Tangent bounds for a 2D quantum dot with 4 spin-polarized electrons at coupling 4

In the 2D continuum and in oscillator units, 4 spin-polarized electrons have H = Σ (pᵢ² + rᵢ²)/2 + Σ 4/rᵢⱼ, with six pairs. Bound the lowest energy E.

Final and intermediate bounds are rounded outwards (lower ones down, upper ones up), with their coefficients rounded in the safe direction. Gaps come from the printed bounds.

1. No repulsion. The shells hold 1, 2, 1, with four quanta in all, so E ≥ 4 + 4 = 8.

2. One tangent. 1/r is convex in r², so 1/r ≥ 3/(2d) − r²/(2d³) for any d > 0, which leaves a solvable oscillator. The sum of rᵢⱼ² is the particle number times the sum of squared distances from the centre of mass, so only the relative modes soften, to a frequency Ω. Here Ω² = 1 − 16/d³ and the constant is 36/d. Filling shells, the relative modes give at least 7Ω. At and near the optimized d:
d = 2.6: Ω = √(1 − 16/2.6³) ≥ 0.2994 and E ≥ 1 + 7·0.2994 + 36/2.6 ≥ 16.941
d = 2.87: Ω = √(1 − 16/2.87³) ≥ 0.5684 and E ≥ 1 + 7·0.5684 + 36/2.87 ≥ 17.522
d = 3.6: Ω = √(1 − 16/3.6³) ≥ 0.8105 and E ≥ 1 + 7·0.8105 + 36/3.6 ≥ 16.673

3. A determinant. Fill the unit oscillator's orbitals, labelled by right and left circular quanta: (0,0) (1,0) (0,1) (2,0) for all spins parallel. The pair distribution follows from the form factors ⟨a|e^(ik·r)|b⟩, quoted without e^(−x/2), where x = k²/2. Each mode contributes the Laguerre polynomial Lₙ(y) on the diagonal, and the squared modulus (m!/n!)y^(n−m)[Lₘ^(n−m)(y)]² between m < n quanta, with y = x/2. The squared form factors between different orbitals are x/2 for (0,0)(1,0), (0,0)(0,1); x²/8 for (0,0)(2,0); x²/4 for (1,0)(0,1); x − x²/2 + x³/16 for (1,0)(2,0); x³/16 for (0,1)(2,0).
The diagonal form factors sum to 4 − 2x + x²/8, whose square is 16 − 16x + 5x² − x³/2 + x⁴/64.
Exchange removes the sum of all squared moduli, 4 + 3x²/2 + x⁴/64.
Halving the rest, Σ⟨e^(ik·rᵢⱼ)⟩ = (6 − 8x + 7x²/4 − x³/4)e^(−x). By Fourier transformation, xʲe^(−x) adds to ⟨rˢ⟩ the Gaussian's value times (−s/2)(1 − s/2)…(j − 1 − s/2).
In Σ⟨1/rᵢⱼ⟩ the powers of x count as 1, 1/2, 3/4, 15/8 times √(π/2), which gives (6 − 4 + 21/16 − 15/32)·√(π/2) ≤ 3.5642.
No particle can lose a quantum, so the centre of mass is in its ground state, and the relative motion has the oscillator energy 4 + 3 = 7, half of it kinetic.

4. The upper bound. Stretching only the relative coordinates by t gives ⟨H⟩ ≤ 1 + 7/(2t²) + 7t²/2 + 14.257/t. At t = 1.4, E ≤ 19.830.

Result: 17.522 ≤ E ≤ 19.830. The gap is 19.5% of the trial energy's rise above step 1, 11.83. The trial state's pairs have an rms distance of 1.4·√(4·7/6) ≈ 3.02 and a mean 1/r of 0.424, where step 2's tangent at d = 2.87 credits them with 0.330.

The single tangent and the same determinant at other couplings, with gaps relative to the upper bound's rise above 8:
Coupling 0.8: 10.1398 ≤ 1 + 7·√(1 − 3.2/2.3³) + 7.2/2.3 ≤ E ≤ 1 + (7/2)(1.1² + 1/1.1²) + 2.85136/1.1 ≤ 10.7198, a gap of 21.3%
Coupling 2.4: 14.023 ≤ 1 + 7·√(1 − 9.6/2.6³) + 21.6/2.6 ≤ E ≤ 1 + (7/2)(1.26² + 1/1.26²) + 8.55408/1.26 ≤ 15.551, a gap of 20.2%
Coupling 6: 21.516 ≤ 1 + 7·√(1 − 24/3.14³) + 54/3.14 ≤ E ≤ 1 + (7/2)(1.55² + 1/1.55²) + 21.3852/1.55 ≤ 24.663, a gap of 18.9%
Coupling 10: 28.643 ≤ 1 + 7·√(1 − 40/3.6³) + 90/3.6 ≤ E ≤ 1 + (7/2)(1.8² + 1/1.8²) + 35.642/1.8 ≤ 33.222, a gap of 18.2%
Coupling 20: 43.63 ≤ 1 + 7·√(1 − 80/4.4³) + 180/4.4 ≤ E ≤ 1 + (7/2)(2.2² + 1/2.2²) + 71.284/2.2 ≤ 51.07, a gap of 17.3%

Second case. 4 spin-polarized electrons have H = Σ (pᵢ² + rᵢ²)/2 + Σ 1/(2rᵢⱼ), with six pairs.

1. No repulsion. As in the last case.

2. One tangent. Here Ω² = 1 − 2/d³ and the constant is 4.5/d. Filling shells, the relative modes give at least 7Ω. At and near the optimized d:
d = 2: Ω = √(1 − 2/2³) ≥ 0.8660 and E ≥ 1 + 7·0.8660 + 4.5/2 = 9.312
d = 2.26: Ω = √(1 − 2/2.26³) ≥ 0.9092 and E ≥ 1 + 7·0.9092 + 4.5/2.26 ≥ 9.3555
d = 2.8: Ω = √(1 − 2/2.8³) ≥ 0.9533 and E ≥ 1 + 7·0.9533 + 4.5/2.8 ≥ 9.2802

3. A determinant. As in the last case.

4. The upper bound. Stretching only the relative coordinates by t gives ⟨H⟩ ≤ 1 + 7/(2t²) + 7t²/2 + 1.7821/t. At t = 1.06, E ≤ 9.7289.

Result: 9.3555 ≤ E ≤ 9.7289. The gap is 21.6% of the trial energy's rise above step 1, 1.7289. The trial state's pairs have an rms distance of 1.06·√(4·7/6) ≈ 2.29 and a mean 1/r of 0.560, where step 2's tangent at d = 2.26 credits them with 0.437.

The single tangent and the same determinant at other couplings, with gaps relative to the upper bound's rise above 8:
Coupling 0.1: 8.27635 ≤ 1 + 7·√(1 − 0.4/2.2³) + 0.9/2.2 ≤ E ≤ 1 + (7/2)(1.013² + 1/1.013²) + 0.35642/1.013 ≤ 8.35419, a gap of 22.0%
Coupling 0.3: 8.8210 ≤ 1 + 7·√(1 − 1.2/2.2³) + 2.7/2.2 ≤ E ≤ 1 + (7/2)(1.04² + 1/1.04²) + 1.06926/1.04 ≤ 9.0497, a gap of 21.8%
Coupling 0.75: 10.0108 ≤ 1 + 7·√(1 − 3/2.3³) + 6.75/2.3 ≤ E ≤ 1 + (7/2)(1.09² + 1/1.09²) + 2.67315/1.09 ≤ 10.5567, a gap of 21.4%
Coupling 1.25: 11.2801 ≤ 1 + 7·√(1 − 5/2.4³) + 11.25/2.4 ≤ E ≤ 1 + (7/2)(1.15² + 1/1.15²) + 4.45525/1.15 ≤ 12.1494, a gap of 21.0%
Coupling 2.5: 14.252 ≤ 1 + 7·√(1 − 10/2.63³) + 22.5/2.63 ≤ E ≤ 1 + (7/2)(1.27² + 1/1.27²) + 8.9105/1.27 ≤ 15.832, a gap of 20.2%